Choosing moments to bound the energy of acepentalene in the Hubbard model

The molecule is C₁₀H₆, with the SMILES C1=CC2=C3C1=CC=C3C=C2. Its 10 carbons, numbered in that order, have one π orbital each, and the 12 bonds are 1–2–…–10, 1–5, 3–10 and 4–8. The Hamiltonian is H = −t Σ hᵢⱼ + U Σ nᵢ↑nᵢ↓, where hᵢⱼ = Σσ (c†ᵢσ cⱼσ + h.c.) hops along a bond. Here t = 1 and U = 2, so energies are in units of t.

E₀ is the lowest energy of this finite lattice model with 10 π electrons. Which of nine families of constraints raise a lower bound on it most cheaply?

Bounds are rounded outwards (lower ones down, upper ones up), and in the table of candidates, shares between 1.5% and 2% are rounded down. Unless stated otherwise, gaps and percentages come from the printed numbers.

The Hückel levels are −2.5141, −1.5321 (twice), −0.5720, −0.3473 (twice), 1, 1.8794 (twice) and 2.0861, so 10 free electrons leave an open shell, with two in the two orbitals at −0.3473, at a total of −13.00. With the interaction, the best determinant found, which breaks spin symmetry with |n↑ − n↓| up to 0.48, gives E₀ ≤ −8.237, and a Lanczos vector of spin 0 over 63,504 determinants gives E₀ ≤ −8.788. Their difference, 0.551, serves as the correlation energy.

A ground state makes the matrix ⟨A†B⟩ positive semidefinite for A, B in any list of operators, and has ⟨A†(Σnᵢ − 10)⟩ = 0, so the least ⟨H⟩ under these conditions is a lower bound. The first list has 1, cᵢσ, nᵢ, nᵢ↑nᵢ↓, cᵢ↑cᵢ↓, the spins Sᵢ and their adjoints. Averaging over spin rotations and the six permutations of the atoms that preserve H leaves 72 unknown moments, and the bound is −12.886. No state has the optimal moments found. They make atom 4 empty, single and double with probabilities p₀ = 0.000, p₁ = 1.000 and p₂ = 0.000, for which Cauchy–Schwarz limits √(⟨h₃₄⟩² + ⟨h₄₅⟩² + ⟨h₄₈⟩²) to √(8p₁)(√p₀ + √p₂) = 0.00, yet they have √(0.991² + 0.991² + 0.991²) = 1.72.

At atom 3 the equations of motion are
  [c₃↑, H] = −c₂↑ − c₄↑ − c₁₀↑ + 2n₃↓c₃↑,
  [n₃↓c₃↑, H] = 2n₃↓c₃↑ − (n₃↓c₂↑ − S⁻₃c₂↓ + c†₂↓c₃↑c₃↓) − (n₃↓c₄↑ − S⁻₃c₄↓ + c†₄↓c₃↑c₃↓) − (n₃↓c₁₀↑ − S⁻₃c₁₀↓ + c†₁₀↓c₃↑c₃↓).
They suggest some of these nine candidates, each taken together with adjoints, spin-rotated images and i ↔ j:
- Hubbard operators: nᵢ↓cᵢ↑ on the 10 atoms
- bond hops: c†ᵢσ cⱼσ′ on the 12 bonds
- bond pairs: cᵢσ cⱼσ′ on the 12 bonds
- spin-dressed electrons: Sᶻᵢcⱼ↑ + S⁻ᵢcⱼ↓ on the 12 bonds
- charge-dressed electrons: nᵢcⱼ↑ on the 12 bonds
- spin-3/2 operators: S⁺ᵢcⱼ↓ on the 12 bonds
- assisted hops: Σσ (nᵢ,−σ − ½)c†ᵢσ cⱼσ on the 12 bonds
- distant hops: c†ᵢσ cₖσ′ on the 18 pairs i, k two bonds apart
- two-site density matrices: ρ ⪰ 0 on the 12 bonds

Each round tries every candidate left. The table gives the share of the remaining gap that it closes, and in brackets the moments that it adds. Of those that close at least 2% and a third of the round's largest share, the best per added moment is kept. A row ends when its family is kept. Nothing tried in round 5 reaches 2%, so we stop there. Figures for sets whose bounds aren't printed use unrounded values.

candidate | round 1 | round 2 | round 3 | round 4 | round 5
Hubbard operators | 76% (26) | 67% (18)
bond hops | 56% (106) | 40% (101) | 0% (101) | 4% (91) | 1% (91)
bond pairs | 40% (49) | 23% (44) | 0% (44) | 0% (40) | 0% (40)
spin-dressed electrons | 0% (87) | 26% (79) | 53% (111)
charge-dressed electrons | 45% (87) | 25% (79) | 10% (111) | 1.9% (177) | 1.9% (177)
spin-3/2 operators | 0% (65) | 2% (59) | 0% (59) | 3% (35)
assisted hops | 32% (180) | 17% (172) | 0% (168) | 0% (168) | 0% (168)
distant hops | 1% (184) | 11% (184) | 0% (178) | 5% (161) | 1.6% (161)
two-site density matrices | 27% (8)

round | added | moments | largest block | seconds for the kept set | E₀ ≥ | gap/correlation energy
1 | two-site density matrices | 80 | 12 | 0.2 | −11.779 | 543%
2 | Hubbard operators | 98 | 12 | 0.2 | −9.786 | 181%
3 | spin-dressed electrons | 209 | 25 | 0.3 | −9.261 | 86%
4 | spin-3/2 operators | 244 | 25 | 0.4 | −9.246 | 83%

The spin-dressed electrons work together with the two-site density matrices: they raise the bound by under 0.001 in round 1, but by 0.788 in round 2. Once the Hubbard operators are in, the gain from bond hops falls from 1.194 to under 0.001. Leaving one family out of the final set multiplies its gap by 1.00 (two-site density matrices), 4.8 (Hubbard operators), 2.2 (spin-dressed electrons) and 1.03 (spin-3/2 operators).

Here are some uncertified moments of the optima found, beside the symmetry-averaged trial state's. Some spin correlations are left out.

moment | round 1 | round 2 | round 4 | trial state
⟨n₁⟩ | 0.997 | 0.990 | 0.984 | 0.994
⟨n₃⟩ | 0.999 | 1.008 | 0.998 | 0.987
⟨n₄⟩ | 1.021 | 1.038 | 1.103 | 1.072
⟨n₁↑n₁↓⟩ | 0.052 | 0.120 | 0.135 | 0.159
⟨n₃↑n₃↓⟩ | 0.053 | 0.147 | 0.163 | 0.171
⟨n₄↑n₄↓⟩ | 0.064 | 0.150 | 0.226 | 0.220
⟨h₁₂⟩ | 1.199 | 1.233 | 1.229 | 1.263
⟨h₁₅⟩ | 1.072 | 0.994 | 0.948 | 0.937
⟨h₃₄⟩ | 0.940 | 0.914 | 0.973 | 0.917
⟨S₁·S₂⟩ | – | – | −0.340 | −0.303
⟨S₁·S₅⟩ | – | – | −0.232 | −0.170
⟨S₃·S₄⟩ | – | – | −0.189 | −0.140

The mean occupations per one-electron orbital, each rounded on its own, are:

level | round 1 | round 2 | round 4 | trial state
−2.5141 | 1.999 | 1.976 | 1.978 | 1.961
−1.5321 | 1.996 | 1.934 | 1.951 | 1.931
−0.5720 | 1.570 | 1.520 | 1.728 | 1.629
−0.3473 | 1.212 | 1.242 | 1.075 | 1.142
1.0000 | 0.000 | 0.076 | 0.087 | 0.104
1.8794 | 0.007 | 0.027 | 0.053 | 0.054
2.0861 | 0.002 | 0.022 | 0.049 | 0.050

With the multipliers checked in interval arithmetic, the families kept give −9.246 ≤ E₀ ≤ −8.788. For other values of U, here is the bracket with the first list and Hubbard operators, and the share of it that one more family closes.

U | 1 | 4 | 8 | 16
E₀ ≤ | −10.729 | −6.114 | −3.511 | −1.825
E₀ ≥ | −11.221 | −7.595 | −5.006 | −2.836
bond hops | 0% | 0% | 0% | 0%
bond pairs | 0% | 0% | 0% | 0%
spin-dressed electrons | 56% | 54% | 58% | 65%
charge-dressed electrons | 9% | 12% | 16% | 15%
spin-3/2 operators | 0% | 0% | 0% | 0%
assisted hops | 0% | 0% | 0% | 0%
distant hops | 0% | 0% | 0% | 0%
two-site density matrices | 0% | 0% | 0% | 0%